Anisotropic two-photon Rabi model with a Stark term: bounds on ⟨a†a⟩

A doublet (σz = ±1, σ₊ = σ₋† = |↑⟩⟨↓|) couples to an untruncated oscillator a. In units of a's quantum,
H = a†a + 1.5σz − 0.1σz a†a + 0.3(a²σ₊ + a†²σ₋) + 0.1(a†²σ₊ + a²σ₋).
Enclose ⟨a†a⟩ in the lowest of the states that H connects to |0,↓⟩ (no quanta).

Bounds are rounded outwards (lower ones down, upper ones up), and pivots are rounded down. Widths come from the printed numbers.

a²σ₊ annihilates |0,↓⟩, and a†²σ₊ and a†²σ₋ alternately generate |0,↓⟩, |2,↑⟩, |4,↓⟩, |6,↑⟩, |8,↓⟩, …. In this chain d(n) = ⟨n|H|n⟩ and β(n) = ⟨n−1|H|n⟩², counting sites from 0.
|4j,↓⟩: d(2j) = 4j − 1.5 + 0.1(4j) = 4.4j − 1.5, β(2j) = 0.09(4j)(4j−1).
|4j+2,↑⟩: d(2j+1) = (4j+2) + 1.5 − 0.1(4j+2) = 3.6j + 3.3, β(2j+1) = 0.01(4j+2)(4j+1).
Thus d = −1.5, 3.3, 2.9, 6.9, 7.3, 10.5, 11.7, 14.1, … and β = 0, 0.02, 1.08, 0.3, 5.04, 0.9, 11.88, 1.82, ….

The lowest state is a trial state for H + εa†a, whose lowest level therefore obeys E(ε) ≤ E(0) + ε⟨a†a⟩. So E(0) is needed from above, and E(±ε) from below. The state ψ = (100, −3, 1) has Σψ² = 10010 and Σdψ² = −15000 + 29.7 + 2.9 = −14967.4, and the links subtract 2(300√0.02 + 3√1.08) ≥ 91, so ⟨H⟩ ≤ (−14967.4 − 91)/10010 ≤ −1.5043. Its own value of a†a, (18 + 4)/10010 ≈ 0.00220, is no bound.

For ε = 0.05, d(2j) = 4.6j − 1.5 and d(2j+1) = 3.8j + 3.4. For any weight q > 0, a link can lower the energy by at most qψ(n)² + (β/q)ψ(n−1)², by a completed square. So H ≥ diag R, with R(n) = d(n) − q(n) − β(n+1)/q(n+1) and q(0) = 0. The weights q(2j) = 0.9(4j) and q(2j+1) = 0.625(4j+2) give
R(2j) = 4.6j − 1.5 − 0.9(4j) − 0.016(4j+1) = 0.936j − 1.516,
R(2j+1) = 3.8j + 3.4 − 0.625(4j+2) − 0.1(4j+3) = 0.9j + 1.85.
Beyond site 3, R(n) ≥ R(4) = 0.356 ≥ x = −1.5044, so there the pivots of H − x, eliminated inwards by p(n) = d(n) − x − β(n+1)/p(n+1), are at least q(n). From q(4) = 7.2, rounding down:
p(3): 8.7044 − 5.04/7.2 → 8.0044
p(2): 4.6044 − 0.3/8.0044 → 4.5669
p(1): 4.9044 − 1.08/4.5669 → 4.6679
p(0): 0.0044 − 0.02/4.6679 → 0.0001
All are positive, so E(0.05) ≥ −1.5044.

For ε = −0.05, d(2j) = 4.2j − 1.5 and d(2j+1) = 3.4j + 3.2. The same q gives R(2j) = 0.536j − 1.516 and R(2j+1) = 0.5j + 1.65. Beyond site 3, R(n) ≥ R(4) = −0.444 ≥ x = −1.5046, and from q(4) = 7.2:
p(3): 8.1046 − 5.04/7.2 → 7.4046
p(2): 4.2046 − 0.3/7.4046 → 4.164
p(1): 4.7046 − 1.08/4.164 → 4.4452
p(0): 0.0046 − 0.02/4.4452 → 0.0001
So E(−0.05) ≥ −1.5046.

Hence ⟨a†a⟩ ≥ (−1.5044 + 1.5043)/0.05 = −0.002 (which is trivial) and ⟨a†a⟩ ≤ (−1.5043 + 1.5046)/0.05 = 0.006. With more digits in the energies, and ⟨a†a⟩ ≈ 0.00214 as the scale:
last site kept | ε | lower | upper | width/⟨a†a⟩
1 | ±0.1 | −0.0009 | 0.0049 | 2.7
1 | ±0.01 | −0.026 | 0.030 | 26
1 | ±0.001 | −0.28 | 0.28 | 262
3 | ±0.1 | 0.00202 | 0.00229 | 0.13
3 | ±0.01 | 0.002113 | 0.002175 | 0.029
3 | ±0.001 | 0.00196 | 0.00233 | 0.17
5 | ±0.1 | 0.00202 | 0.00228 | 0.12
5 | ±0.01 | 0.002131 | 0.002157 | 0.012
5 | ±0.001 | 0.0021425 | 0.0021455 | 0.0014

The curvature −E″(0) ≈ 0.0025 adds about 0.0025|ε| to the width at small ε, while errors in the energies are divided by |ε|. From the row with last site 5 and ε = ±0.001, 0.0021425 ≤ ⟨a†a⟩ ≤ 0.0021455.